Delsarte–Yudin and Cohn–Woo three-point bounds for 21 axes on ℝP³ with the Coulomb repulsion 1/r

N = 21 undirected axes in ℝ⁴ act as classical particles. Two at an angle θ have the distance r = sin θ. (As unit quaternions they are orientations of a rigid body, and θ is half the rotation angle.) The energy E sums 1/r over all 210 pairs, and E₀ is its minimum.

Bounds are rounded outwards (lower ones down, upper ones up). The percentages that pairs and triples leave or close come from the printed bounds, and shares of the slack are rounded so that they add up.

With t = cos²θ, a pair has f(t) = 1/(1 − t)^(1/2). The zonal polynomials of ℝP³ are P₁ = (4t − 1)/3, P₂ = (16t² − 12t + 1)/5, P₃ = (64t³ − 80t² + 24t − 1)/7, P₄ = (256t⁴ − 448t³ + 240t² − 40t + 1)/9, … By the addition theorem, each structure factor S_k = 1 + (2/21) Σ_pairs P_k(t) is a sum of squares. For h = Σ c_k P_k,
E = 220.5 c₀ − 10.5 h(1) + Σ_pairs (f − h) + 10.5 Σ_(k≥1) c_k S_k,
so E₀ ≥ 220.5 c₀ − 10.5 h(1) if h ≤ f and c₁, c₂, … ≥ 0.

Where should h touch f? The uniform moments are ⟨t^j⟩ = 1/4, 1/8, 5/64, 7/128, … If S₁ to S_m vanished, a particle's 20 partners would have Σ t^j = 21⟨t^j⟩ − 1 = 17/4, 13/8, 41/64, 19/128, … up to j = m. Rule m, the Gauss or Radau quadrature for these sums, puts w partners at each root t of a polynomial. As f's derivatives are nonnegative, its Hermite interpolant there is an h ≤ f. Each has c_k ≥ 0, and proves E₀ ≥ 10.5 Σ w f. The last column is the rule's own 1 + Σ w P_(m+1)(t), which no real configuration can make negative. All entries are calculated from the unrounded t and w.
m | polynomial | t (w) | f(t) | lower bound | S_(m+1)
1 | 80t − 17 | 0.213 (20) | 1.127 | 236.64 | −2.3
2 | t(34t − 13) | 0 (8.88), 13/34 (11.12) | 1.000, 1.272 | 241.794 | −0.18
3 | 176t² − 72t + 1 | 0.014 (9.58), 0.395 (10.42) | 1.007, 1.285 | 241.944 | 3.0
At m = 4, the rule has a root outside (0, 1). Rule 3 has S₅ = 0.33, S₆ = 0.15, S₇ = 1.8, S₈ = 1.2, S₉ = 0.67, and nothing negative up to k = 16, so by duality those degrees add nothing.

For an explicit h of degree 3, round the nodes to 0.01, 0.01, 0.39, 0.39 (doubled where h is tangent). Calculated unrounded and shown to 5 decimals, f's divided differences are
order 0: 1.00504, 1.00504, 1.28037, 1.28037
order 1: 0.50759, 0.72456, 1.04948
order 2: 0.57095, 0.85507
order 3: 0.74769
h = 1.00504 + 0.50759(t − 0.01) + 0.57095(t − 0.01)² + 0.74769(t − 0.01)²(t − 0.39)
= 0.99999 + 0.50208t + 0.26439t² + 0.74769t³
= 1.21697 + 0.84072 P₁ + 0.37469 P₂ + 0.08178 P₃.
Here f − h = (t − 0.01)²(t − 0.39)² f⁽⁴⁾(ξ)/24 ≥ 0, h(1) = 2.51416 and E₀ ≥ 241.94.

Could real particles follow rule 3? Call its shells A, B. The polynomials ℓ_a = Σ ℓ_ak P_k that are 1 on shell a and 0 on the others are 0.3805 − 1.9721 P₁, 0.6195 + 1.9721 P₁. Sums of their products would be uniform averages, so a pair in shell c, at t, would carry 21 Σ ℓ_ak ℓ_bk P_k(t)/n_k − ℓ_a(1)δ_bc − ℓ_b(1)δ_ac triangles with the other sides a and b, where n_k = 1, 9 counts harmonics. The table uses the unrounded t and ℓ.
ab on c | Gram determinant (best signs) | count
AA on A | 0.96 | 3.373
AB on A | 0.595 | 5.209
BB on A | 0.291 | 5.209
AA on B | 0.595 | 4.791
AB on B | 0.291 | 4.791
BB on B | 0.312 | 4.627
The counts aren't all integers.

For three distinct particles x, y, z let u = x·y, v = x·z, p = y·z − uv and q = (1 − u²)(1 − v²). The zonal polynomials of the azimuths about x become Q₀ = 1, Q₁ = p, Q₂ = (3p² − q)/2, Q₃ = (5p³ − 3pq)/2, Q₄ = (35p⁴ − 30p²q + 3q²)/8, Q₅ = (63p⁵ − 70p³q + 15pq²)/8, … Averaged over triples, for i, j of the parity of k, M_k[i, j] = 19⟨u^i v^j Q_k⟩ + ⟨u^(i+j) (1 − u²)^k⟩ is positive semidefinite, by the same addition theorem, and the Gram determinant requires q ≥ p². A semidefinite program adds this up to total degree D, and interval arithmetic verifies its bound.
D | moments | nearest shells t (w) with w > 0.06, uncertified | lower bound | seconds
12 | 33 | 0 (3.2), 0.02 (6.3), 0.38 (7.7), 0.42 (2.8) | 241.952 | 0.3
16 | 63 | 1×10⁻⁵ (4.3), 0.03 (5.1), 0.16 (0.7), 0.4 (9.8), 0.48 (0.1) | 242.002 | 0.8
20 | 107 | 0.0003 (4.6), 0.03 (4.9), 0.18 (0.5), 0.37 (4), 0.42 (6) | 242.033 | 4.6
24 | 168 | 0.01 (7.3), 0.06 (2.5), 0.32 (1.7), 0.41 (8.5) | 242.039 | 41

The best of 1000 numerical descents has, numerically, 4 kinds of site (8 + 6 + 6 + 1). Its pairs lie at t = 0 (×45), 0.021 (×24), 0.028 (×12), 0.036 (×4), 0.043 (×12), 0.168 (×6), 1/4 (×12), 0.365 (×12), 0.396 (×24), 0.406 (×8), 0.416 (×24), 0.442 (×3), 0.445 (×24), where f = 1.000, 1.011, 1.014, 1.018, 1.022, 1.096, 1.155, 1.254, 1.287, 1.297, 1.309, 1.339, 1.342 (at the unrounded t). Its verified energy gives 242.039 ≤ E₀ ≤ 242.153. Random positions average 267.38, so the correlation energy (the amount that the upper bound saves) is 25.23. Pairs alone leave 0.83% of the correlation energy. Triples close 3.8% of that at D = 12, 27.8% at D = 16, 42.6% at D = 20 and 45.5% at D = 24, leaving 0.45%.

At D = 16 the gain over pairs (uncertified) falls to 55% without M₁, 60% without M₂, 84% without M₃ and 68% without M₄. It stays above 95% without any one of q ≥ p², M₀ and M₅. These tests don't cover the other constraints. At D = 24, S₁ to S₅ are 0, 0.00012, 0.085, 2.8, 0.44 in the relaxed optimum (where 0 means under 10⁻⁴) and 1.2×10⁻⁷, 0.022, 0.095, 2.7, 0.45 in the trial. On the trial, the certificate's slack comes from M₄ (31%), M₂ (26%), penalized triangles (17%), M₃ (10%), M₆ (6%) and smaller terms (10%). No pair's slack can exceed the gap, so interval bounds on it show that a ground state has every r ≥ 0.25.